The dipole polarizability of a Coulomb well with a repulsive 1/r² core, in three dimensions

One particle moves in the 3D continuum with H = −½∇² + V and V = 6/r² − 4/r. The positive function ψ = r³ exp(−r) solves Hψ = Eψ with E = −1/2, and so is the ground state. For W = r cos θ, bound α = 2⟨Wψ|(H − E)⁻¹|Wψ⟩/⟨ψ|ψ⟩ from both sides, using only averages in ψ. Bounds are rounded outwards. Widths are taken from the printed bounds; other table entries, intermediate steps and diagnostics use unrounded values.

As an exception, percentages come from the printed numbers.

The density ψ² has ⟨r⟩ = 9/2, ⟨r²⟩ = 45/2, ⟨r³⟩ = 495/4 and ⟨r⁴⟩ = 1485/2. With u = rψ′/ψ, ⟨u²⟩ = 9/2, ⟨u²r⟩ = 117/4 and ⟨u²r²⟩ = 405/2, and by parts ⟨2urᵏ⟩ = −(k + 3)⟨rᵏ⟩. The angular factor Y = cos θ has mean square 1/3, and −r²∇²Y = 2Y.

For a trial response Fψ, the energy above E is ½⟨|∇F|²⟩, so Hylleraas's principle reads α ≥ ⟨4FW − |∇F|²⟩. With F = f(r)Y this is (1/3)⟨4fr − f′² − 2f²/r²⟩. The best multiple of r gives Kirkwood's α ≥ (1/3)×45²/3 = 225. Adding r² gives the matrix [3, 18; 18, 135] and source v = (45, 495/2), so f = 20r − 5r²/6 and α ≥ (1/3)×(2775/4) = 925/4 = 231.25.

From above, take any flow J that carries the induced charge, −∇·(ψ²J) = 2ψ²W. Then ⟨4FW − |∇F|²⟩ = ⟨|J|² − |J − ∇F|²⟩, so α ≤ ⟨|J|²⟩ (Thomson's principle), with no need for a gap. For J = aY r̂ + br∇Y, any a(r) fixes 2b = 2r² + ra′ + (2 + 2u)a, and α ≤ (1/3)⟨a² + 2b²⟩. A purely angular flow gives α ≤ (2/3)⟨r⁴⟩ = 495. For a = c, the bound is (1/6)[2970 − 2×135c + Bc²], with B = 4×(9/2) − 6 = 12. At c = 45/4 it is α ≤ 1935/8 ≈ 241.9. Two terms have B = [12, 63; 63, 765/2] and the source 3v, so a = 180/23 + 15r/23 and α ≤ 21915/92 ≈ 238.21.

With n terms on each side (powers 1, 2, 3, 4, … in f, and one lower in a):
n | ms | α ≥ | α ≤ | width/α
1 | 0.5 | 225 | 242 | 7.1%
2 | 1 | 231.2 | 238.3 | 3.0%
3 | 3 | 235.6 | 238.0 | 1.0%
4 | 8 | 237.01 | 237.92 | 0.38%
6 | 12 | 237.70 | 237.89 | 0.080%
8 | 18 | 237.832 | 237.882 | 0.021%
12 | 47 | 237.8734 | 237.8795 | 0.0026%

Before rounding, the width is exactly ⟨|J − ∇F|²⟩. The flow accounts for 24% of it at n = 1 and 6.0% at n = 2. Kirkwood's value, 225, is 5.4% too low. Read backwards with the last row, Unsöld's α ≤ 2⟨W²⟩/Δ limits the gap Δ from E to this channel's spectrum to at most 0.06306. The continuum is 1/2 above E, so the channel holds a bound state.